Raising a 2-RDM bound without knowing the answer: 6 electrons in 7 orbitals of Cr(NH)Cl⁻

Cr(NH)Cl⁻, linear at the metal. It lies along z. Bond lengths in Å: Cr–N 1.69. We keep 6 electrons in 7 localized ROHF/def2-SVP orbitals of the quintet, and freeze the other 44. Filled in the mean field: 1 = πx(Cr–N). Half filled: 2 = sd(Cr), 3 = dxy(Cr), 4 = d(Cr), 5 = dyz(Cr). Empty: 6 = πx*(Cr–N), 7 = outer hybrid(Cr). Outer orbitals lie beyond the valence shells.

H = Σ h_pq E_pq + ½ Σ (pq|rs)(E_pq E_rs − δ_qr E_ps), where E_pq = a_p†a_q + b_p†b_q, and a and b annihilate up and down electrons. Our bounds are for this finite model, defined by these rounded integrals, with h_pq = h_qp, (pq|rs) = (qp|rs) = (rs|pq) and all others zero. All energies are in millihartree.
h11 = −1934, h22 = −2726, h33 = −2945, h44 = −2807, h55 = −2864, h66 = −2676, h77 = −1302, h16 = −392, h24 = −175, h57 = 478
(11|11) = 516, (11|22) = 332, (11|33) = 336, (11|44) = 325, (11|55) = 344, (11|66) = 393, (11|77) = 234, (22|22) = 647, (22|33) = 663, (22|44) = 615, (22|55) = 638, (22|66) = 614, (22|77) = 381, (33|33) = 785, (33|44) = 702, (33|55) = 707, (33|66) = 652, (33|77) = 412, (44|44) = 704, (44|55) = 683, (44|66) = 608, (44|77) = 409, (55|55) = 748, (55|66) = 640, (55|77) = 420, (66|66) = 651, (66|77) = 375, (77|77) = 365
(12|12) = 7, (13|13) = 4, (14|14) = 3, (15|15) = 4, (16|16) = 88, (17|17) = 1, (23|23) = 26, (24|24) = 32, (25|25) = 26, (26|26) = 13, (27|27) = 10, (34|34) = 21, (35|35) = 29, (36|36) = 26, (37|37) = 10, (45|45) = 21, (46|46) = 25, (47|47) = 18, (56|56) = 25, (57|57) = 70, (67|67) = 5
(11|16) = −74, (11|24) = 9, (11|57) = −47, (22|16) = 117, (22|24) = 52, (22|57) = −125, (33|16) = 130, (33|24) = 66, (33|57) = −144, (44|16) = 116, (44|24) = 52, (44|57) = −132, (55|16) = 118, (55|24) = 40, (55|57) = −157, (66|16) = 95, (66|24) = 45, (66|57) = −128, (77|16) = 57, (77|24) = 13, (77|57) = −29
(12|26) = 5, (12|35) = −1, (12|37) = 2, (12|46) = 2, (13|25) = 4, (13|27) = −1, (13|36) = 9, (13|45) = 2, (13|47) = −2, (14|26) = 1, (14|35) = −4, (14|37) = 1, (14|46) = 8, (15|17) = −1, (15|23) = −3, (15|34) = 2, (15|56) = 8, (15|67) = −2, (16|24) = 15, (16|57) = −31, (17|23) = 1, (17|34) = −1, (17|56) = −2, (17|67) = 1, (23|34) = −6, (23|56) = −11, (23|67) = 1, (24|57) = −14, (25|27) = −9, (25|36) = 11, (25|45) = 9, (25|47) = −4, (26|35) = −2, (26|37) = −1, (26|46) = 3, (27|36) = −6, (27|45) = −6, (27|47) = −6, (34|56) = 7, (34|67) = −1, (35|37) = −7, (35|46) = −12, (36|45) = 8, (37|46) = 4, (56|67) = −7

We want a good lower bound on the energy E of the lowest quintet, and will compare with a trial state only at the end. The variational 2-RDM (two-electron reduced density matrix) lower bound, or bootstrap, is a semidefinite program. Its unknowns are the one- and two-body moments (expectation values), and it minimizes ⟨H⟩ under conditions that the true state meets. The moments that it finds, the minimizer, need not be those of any state. They can be taken real, and averaged over spin rotations and the changes of orbitals' signs that leave H unchanged. For an open shell, averaging over rotations makes the program smaller but the bound weaker. We start with the sum rules ⟨N⟩ = 6, ⟨E_pq N⟩ = 6⟨E_pq⟩ and ⟨S²⟩ = 6, and with ⟨O†O⟩ ≥ 0 for every O that removes two electrons (the P condition), adds two (Q) or moves one (G). At each step we try further conditions, going on to larger ones, up to a limit, if none gains much. We shortlist them by their results, and from that list keep the cheapest that gains at least nine tenths as much as the best.

For orbital 1, say, α1 = a1†a1, β1 = b1†b1, α1′ = 1 − α1, n1 = E11, m1 = 2 − n1, q1 = n1 − 1, S1 is its spin, and z1, s1 and d1 project on zero, single and double occupation. Numbers are computed in floating point unless they are called proved. Proved bounds are rounded outwards. Unproved energies and gains can be off by 1 in their last digit, as we round them so that they add up. Working uses the printed numbers, an expectation value given without working uses the unrounded moments, and a 0 may be a small number rounded.

Step 1. P, Q and G give −8208.005. We show a few of the moments, rounded, in units of 10⁻⁴.
moment | meaning | minimizer
n6 | electrons in πx*(Cr–N) | 1012
m1 | holes in πx(Cr–N) | 802
q5 | excess electrons in dyz(Cr) | −204
m1n6 | holes in πx(Cr–N) times electrons in πx*(Cr–N) | 1410
q3n6 | excess electrons in dxy(Cr) times electrons in πx*(Cr–N) | −222
m1q3 | holes in πx(Cr–N) times excess electrons in dxy(Cr) | −202
S2·S3 | spin correlation of sd(Cr) and dxy(Cr) | 2487
S3·S4 | spin correlation of dxy(Cr) and d(Cr) | 2486
S2·S4 | spin correlation of sd(Cr) and d(Cr) | 2471
E61² | a pair from πx(Cr–N) to πx*(Cr–N) | −2956
E61 | an electron from πx(Cr–N) to πx*(Cr–N) | 1535
E61E75 | electrons from πx(Cr–N) to πx*(Cr–N) and from dyz(Cr) to outer hybrid(Cr) | 1226

Erdahl's T1 condition is ⟨O†O + OO†⟩ ≥ 0 for any sum O of products of three annihilators. The three-body terms cancel. T2 is like T1, but for products of a creator followed by two annihilators. The negative eigenvalues of the whole T1 matrix, over spin orbitals, add up to −2623 in those units, with most weight on products of the orbitals 126 (10%), 146 (10%), 136 (7%) and 156 (7%). Those of T2 add up to −7956, led by 2†16 (4%), 1†16 (4%), 4†16 (3%) and 3†16 (3%).

To find the numbered tests, we scan thousands of simple inequalities at the minimizer, and pick a few that it breaks, favouring short ones with a large estimated gain.

(1) The spin of sd(Cr) can couple to πx*(Cr–N) only while that holds one electron, and S2·S6 is −¾ in a singlet and ¼ in a triplet. So S2·S6 ≤ ¼ s6.
⟨¼ s6 − S2·S6⟩ = ¼(470) − 205 = −87.5, which is impossible.

(2) X = n6 − m1, the electrons in πx(Cr–N) and πx*(Cr–N) less 2, takes integer values, so X² ≥ X.
⟨X⟩ = ⟨n6 − m1⟩ = 1012 − 802 = 210
⟨X²⟩ = ⟨m1 + n6 + 2 z1 + 2 d6 − 2 m1n6⟩ = 802 + 1012 + 2(241) + 2(271) − 2(1410) = 18
⟨½X(X − 1)⟩ = ½(18) − ½(210) = −96, which is impossible.

Braces limit O to some orbitals. Three sets in braces give the orbitals for each of O's three factors. Doublet or quartet limits O to that spin. We can ask that a few orbitals have a positive reduced density matrix, with only the electron numbers and spins that the other orbitals can complete. Its higher moments are new unknowns, shared with any other condition on those orbitals.
A condition's cost is its number of Lagrange multipliers: one for an equation or inequality, and r(r + 1)/2 for each spin block with r rows, which makes 3724 for P, Q and G. Its least eigenvalue is that of its matrix at the current minimizer, in the moments' units, with a row for each distinct product of operators. Its gain is the rise in the bound when we add it and solve again. A density matrix has a row for each allowed state. Higher moments are chosen to make the least eigenvalue as large as possible, even where kept conditions share them.
To search for good orbitals for a type of condition, we estimate the gains of many choices, solve with up to three of the most promising, and list the best. Other candidates may just take the orbitals of a numbered test. In all we solve with 11 conditions, and list 7.
condition | cost | least eigenvalue | gain
(1) alone | 1 | – | 0.249
density matrix of {1,6} | 14 | −14 | 0.428
(2) for every choice of orbitals | 21 | – | 0.428
T2 on {2,4}†{1,6}{1,6} | 39 | −175 | 1.367
quartet T2 on {5,6,7} | 45 | −2.4 | 0.002
doublet T1 on {1,6}{1,6}{2,4,6,7} | 105 | −172 | 2.062
T1 on {1,6}{1,6}{1,2,4,7} | 111 | −172 | 2.062
We keep doublet T1 on {1,6}{1,6}{2,4,6,7}, and the bound rises to −8205.943.

Step 2. From here on we mostly pick moments that have changed a lot, or that a test below depends on.
moment | meaning | last minimizer | minimizer
n6 | electrons in πx*(Cr–N) | 1012 | 867
S2·S6 | spin correlation of sd(Cr) and πx*(Cr–N) | 205 | 79
S4·S6 | spin correlation of d(Cr) and πx*(Cr–N) | 191 | 88
E42 | an electron from sd(Cr) to d(Cr) | −8 | −7
E21² | a pair from πx(Cr–N) to sd(Cr) | −15 | −45

The negative eigenvalues of T1 add up to −1909, led by 136 (12%), 156 (11%), 226 (5%) and 145 (5%). Those of T2 add up to −6460, led by 3†16 (4%), 1†13 (3%), 6†36 (3%) and 1†15 (3%).

(3) The spin of dxy(Cr) can couple to πx*(Cr–N) only while that holds one electron. So S3·S6 ≤ ¼ s6.
⟨¼ s6 − S3·S6⟩ = ¼(395) − 169 ≈ −70, which is impossible.

(4) An orbital that is empty or doubly occupied acts as a spin ½ (Anderson's pseudospin), which adding a pair flips. W = ¼[(n1 − 1)(n2 − 1) − (E12² + E21²)] is a product of the pseudospins of πx(Cr–N) and sd(Cr). It is ¼ or −¾ if neither is singly occupied, and otherwise 0. So W ≤ ¼(1 − s2).
⟨¼(1 − s2) − W⟩ = ⟨¼ − ¼ q2 − ¼ s2 + ¼ m1q2 + ½ E21²⟩ = 2500 − ¼(−47) − ¼(9944) + ¼(−119) + ½(−45) = −26.5, which is impossible.

(5) This tests the amplitude for moving an electron from πx(Cr–N) to πx*(Cr–N) with the T2 operators u = E36a1, v = E52a1 and w = E31a1, writing (u,v) for ⟨u†v + vu†⟩.
(u,u) = ⟨½ m1 + ½ n6 + ½ m1q3 − ½ m1n6 − ½ q3n6 − 2 S3·S6⟩ = ½(781) + ½(867) + ½(−64) − ½(1252) − ½(−84) − 2(169) = −130, which is already impossible
(v,v) = ⟨½ + ½ q2 − ½ q5 − ½ m1q2 + ½ m1q5 − ½ q2q5 − 2 S2·S5⟩ = 5000 + ½(−47) − ½(−63) − ½(−119) + ½(99) − ½(30) − 2(2479) = 144
(w,w) = ⟨½ − ½ m1 − ½ q3 + z1 + ½ m1q3⟩ = 5000 − ½(781) − ½(−16) + 224 + ½(−64) = 4809.5
(u,v) = ⟨E52E63⟩ = −40
(u,w) = ⟨½ E61 − ½ E61m1 + ½ E31E63⟩ = ½(1429) − ½(−276) + ½(−2169) = −232
(v,w) = ⟨½ E31E25⟩ = ½(9) = 4.5
For O = 11u + 2v + w, (O,O) = 121(−130) + 4(144) + 4809.5 + 44(−40) + 22(−232) + 4(4.5) = −17190.5, which is impossible.

We solve with 16 conditions, and list 10.
condition | cost | least eigenvalue | gain
(5) alone | 1 | – | 0.348
density matrix of {1,2} | 14 | −17 | 0.022
(3) for every choice of orbitals | 42 | – | 0.264
T2 on {3,5}†{1}{1,2,6} | 65 | −84 | 0.381
T1 on {1,6}{1,6}{1,2,4,7} | 111 | 0 | 0.000
T1 on {6}{1,2,3,4}{1,2,3,4,6} | 231 | −101 | 0.923
quartet T2 on {1,5,6,7} | 300 | −15 | 0.118
density matrices of {1,2,4}, {1,3,6}, {1,5,6} and {2,4,6} | 304 | −18 | 1.912
T2 on {3,4,5}†{1,6}{1,3,5,6} | 786 | −105 | 1.162
doublet T1 on {1,6}{1,2,6}{2,3,4,5,6,7} | 820 | −120 | 1.859
The last addition has cut the gain of T1 on {1,6}{1,6}{1,2,4,7} from 2.062 to 0.000. We keep the density matrices of {1,2,4}, {1,3,6}, {1,5,6} and {2,4,6}, and the bound rises to −8204.031.

Step 3.
moment | meaning | last minimizer | minimizer
n7 | electrons in outer hybrid(Cr) | 79 | 73
S1·S3 | spin correlation of πx(Cr–N) and dxy(Cr) | −75 | −168
S1·S5 | spin correlation of πx(Cr–N) and dyz(Cr) | −40 | −113
S3·S6 | spin correlation of dxy(Cr) and πx*(Cr–N) | 169 | 83
E21E64 | electrons from πx(Cr–N) to sd(Cr) and from d(Cr) to πx*(Cr–N) | −255 | −142

The negative eigenvalues of T1 add up to −1133, led by 146 (7%), 156 (5%), 126 (5%) and 155 (5%). Those of T2 add up to −3676, led by 4†16 (4%), 2†16 (3%), 7†67 (2%) and 7†17 (2%).

(6) This tests the amplitude for moving an electron from dyz(Cr) to outer hybrid(Cr) with the T2 operators u = b7†a1a7, v = b7†a6a7, w = b5†a1a7 and x = b7†a1a5.
(u,u) = ⟨α1α7β7′ + α1′α7′β7⟩ = ⟨½ n7 − d7 + ⅔ S1·S7⟩ = 22
(v,v) = ⟨α6α7β7′ + α6′α7′β7⟩ = ⟨½ n7 − d7 + ⅔ S6·S7⟩ = 27
(w,w) = ⟨α1β5′α7 + α1′β5α7′⟩ = ⟨¼ m1 + ¼ n7 + ¼ m1q5 − ¼ m1n7 − ¼ q5n7 + ⅓ S1·S5 + ⅓ S1·S7 + ⅓ S5·S7⟩ = 149
(x,x) = ⟨α1α5β7′ + α1′α5′β7⟩ = ⟨½ − ¼ m1 + ½ q5 − ¼ n7 − ¼ m1q5 + ¼ m1n7 − ¼ q5n7 + ⅓ S1·S5 + ⅓ S1·S7 + ⅓ S5·S7⟩ = 4758
(u,v) = ⟨a6†a1α7 − a6†a1β7⟩ = ⟨−⅙ E61n7 − ⅓ E71E67⟩ = 1
(u,w) = ⟨b7†b5α1′ − b7†b5α7⟩ = ⟨−½ E75n7 + ⅓ E75m1 − ⅙ E71E15⟩ = 57
(u,x) = ⟨a7†a5 − a7†a5α1′ − a7†a5β7⟩ = ⟨½ E75 − ½ E75n7 − ⅙ E75m1 − ⅙ E71E15⟩ = 92
(v,w) = ⟨−a6†b5†b7a1⟩ = ⟨−⅙ E51E67 − ⅓ E61E57⟩ = 33
(v,x) = ⟨a6†a7†a5a1⟩ = ⟨⅙ E61E75 − ⅙ E71E65⟩ = 277
(w,x) = ⟨−a7†b7†b5a5⟩ = ⟨−½ E75²⟩ = 13
For O = 15u + 13v − 8w − x, (O,O) = 225(22) + 169(27) + 64(149) + 4758 + 390(1) − 240(57) − 30(92) − 208(33) − 26(277) + 16(13) = −6101, which is impossible.

T2′ extends T2 by letting each of its two squares add its own single annihilators, on any of the same orbitals, to O.
We solve with 26 conditions, and list 12. From a long list like this one we also drop some at random, but never the best of all.
condition | cost | least eigenvalue | gain
(6) alone | 1 | – | 0.148
T2 on {5,7}†{1,6}{5,7} | 172 | −15 | 0.220
quartet T2 on {1,5,6,7} | 300 | −15 | 0.177
density matrices of {1,5,7}, {1,6,7}, {3,5,7} and {5,6,7} | 304 | −2.7 | 0.419
doublet T1 on {3,6}{3,4,5}{2,3,4,5} | 351 | −19 | 0.172
density matrix of {1,5,6,7} | 372 | −1.8 | 0.614
T1 on {2,3,4,5}{2,3,4,5}{2,4,5,6} | 721 | −20 | 0.215
doublet T1 on {1,6}{1,2,6}{2,3,4,5,6,7} | 820 | −29 | 0.191
T2 on {2,3,5,7}†{1,6}{1,3,5,7} | 2236 | −35 | 0.367
T1 on {1,2,3,5,6,7} | 2695 | −38 | 0.425
T2′ on {1,5,6,7} | 2928 | −28 | 0.475
all of T1 | 6958 | −74 | 0.921
The last addition has raised the gain of quartet T2 on {1,5,6,7} from 0.118 to 0.177. We keep all of T1, and the bound rises to −8203.110.

Step 4.
moment | meaning | last minimizer | minimizer
n6 | electrons in πx*(Cr–N) | 792 | 717
n7 | electrons in outer hybrid(Cr) | 73 | 60
s2 | sd(Cr) singly occupied | 9956 | 9986
s4 | d(Cr) singly occupied | 9977 | 9986
E61E57 | electrons from πx(Cr–N) to πx*(Cr–N) and from outer hybrid(Cr) to dyz(Cr) | −112 | −78

The negative eigenvalues of T2 add up to −566, led by 7†67 (13%), 7†17 (12%), 7†57 (6%) and 7†55 (4%).

(7) This tests the amplitude for moving an electron from dyz(Cr) to outer hybrid(Cr) with the T2 operators u = b7†a6a7, v = b7†a1a7, w = b7†a5a6 and x = b5†a6a7.
(u,u) = ⟨α6α7β7′ + α6′α7′β7⟩ = ⟨½ n7 − d7 + ⅔ S6·S7⟩ = 22
(v,v) = ⟨α1α7β7′ + α1′α7′β7⟩ = ⟨½ n7 − d7 + ⅔ S1·S7⟩ = 17
(w,w) = ⟨α5α6β7′ + α5′α6′β7⟩ = ⟨¼ n6 + ¼ n7 + ¼ q5n6 − ¼ q5n7 − ¼ n6n7 + ⅓ S5·S6 + ⅓ S5·S7 + ⅓ S6·S7⟩ = 198
(x,x) = ⟨β5′α6α7 + β5α6′α7′⟩ = ⟨½ + ½ q5 − ¼ n6 − ¼ n7 − ¼ q5n6 − ¼ q5n7 + ¼ n6n7 + ⅓ S5·S6 + ⅓ S5·S7 + ⅓ S6·S7⟩ = 4848
(u,v) = ⟨a6†a1α7 − a6†a1β7⟩ = ⟨−⅙ E61n7 − ⅓ E71E67⟩ = 2
(u,w) = ⟨−a7†a5α6 + a7†a5β7⟩ = ⟨½ E75n7 − ⅙ E75n6 + ⅙ E65E76⟩ = −63
(u,x) = ⟨b7†b5 − b7†b5α6 − b7†b5α7⟩ = ⟨½ E75 − ½ E75n7 − ⅓ E75n6 − ⅙ E65E76⟩ = 150
(v,w) = ⟨a5†a6†a7a1⟩ = ⟨⅙ E51E67 − ⅙ E61E57⟩ = 13
(v,x) = ⟨−a6†b7†b5a1⟩ = ⟨−⅓ E61E75 − ⅙ E71E65⟩ = −198
(w,x) = ⟨a7†b7†b5a5⟩ = ⟨½ E75²⟩ = −11
For O = 16u − 11v + 5w − x, (O,O) = 256(22) + 121(17) + 25(198) + 4848 − 352(2) + 160(−63) − 32(150) − 110(13) + 22(−198) − 10(−11) = −3773, which is impossible.

(8) An odd number of electrons in dyz(Cr) and outer hybrid(Cr) leaves a net spin. With Y = 2 q4 + q5 + n7 and T = S5 + S7, Y + 2Tz is odd, so its square is at least 1, and averaging over rotations gives 3Y² + 4T² ≥ 3.
⟨Y²⟩ = ⟨5 + n7 − 4 s4 − s5 + 2 d7 + 4 q4q5 + 4 q4n7 + 2 q5n7⟩ = 50000 + 60 − 4(9986) − 9945 + 2(10) + 4(−8) + 4(−18) + 2(−39) = 9
⟨T²⟩ = ⟨¾ s5 + ¾ s7 + 2 S5·S7⟩ = ¾(9945) + ¾(39) + 2(−15) = 7458
⟨3Y² + 4T² − 3⟩ = 3(9) + 4(7458) − 30000 = −141, which is impossible.

We solve with 8 conditions, and list 7.
condition | cost | least eigenvalue | gain
(7) alone | 1 | – | 0.055
(8) alone | 1 | – | 0.018
(8) for every choice of orbitals | 105 | – | 0.024
T2 on {5,7}†{1,6}{5,7} | 172 | −13 | 0.104
density matrix of {1,5,6,7} | 372 | −0.91 | 0.277
density matrices of {1,5,6,7} and {2,5,6,7} | 744 | −0.91 | 0.279
T2 on {1,3,5,6,7}†{2,5,7}{1,2,3,5,6} | 10345 | −19 | 0.172
We keep the density matrix of {1,5,6,7}, and the bound rises to −8202.833.

We stop here, as the conditions' gains have become small next to their total so far.

How much is still missing? The bound has risen by 5.172, while the sum of T2's negative eigenvalues, in units of 10⁻⁴, has gone from −7956 to −78. But that sum can't see what T2 itself misses, so a small one doesn't mean a small gap. To know, we need an upper bound.
A configuration lists the number of electrons in each orbital. The upper bound comes from a trial state, here the lowest quintet eigenvector, at −8202.679. Its main configurations, with their weights rounded down, are 2111100 94.7%, 1111110 3.2%, 0111120 1.4%, 1111011 0.42%, 0111021 0.04%, 2111001 0.04%. So the gap was 5.326 and is now 0.154, with 97% of it closed.

These four additions cost 7739. Leaving out each addition in turn would lose 0.000, 0.005, 0.584 and 0.277. So doublet T1 on {1,6}{1,6}{2,4,6,7} could now be dropped. For comparison, P, Q and G would leave 0.518 with all of T1 at a cost of 6958, or 0.105 with all of T2′ at a cost of 74781.

For the member of the multiplet with Sz = S, which S₊ annihilates, instead of the average over rotations, P, Q and G alone would cost 10675 and leave an energy gap of 0.020.

For the conditions that we kept, the Lagrange multipliers write H as a constant plus terms with nonnegative expectation values (a sum-of-squares certificate, too long to print). Rounding them and the trial state, checking in exact arithmetic and rounding the result outwards proves −8202.834 ≤ E ≤ −8202.679.
Evaluating the certificate in the trial state shows where the remaining gap is, rounded so as to add up: 0.021 in P, 0.051 in G, 0.003 in the density matrices of {1,2,4}, {1,3,6}, {1,5,6} and {2,4,6}, 0.075 in all of T1 and 0.004 in the density matrix of {1,5,6,7}. The other conditions have under 0.001 each.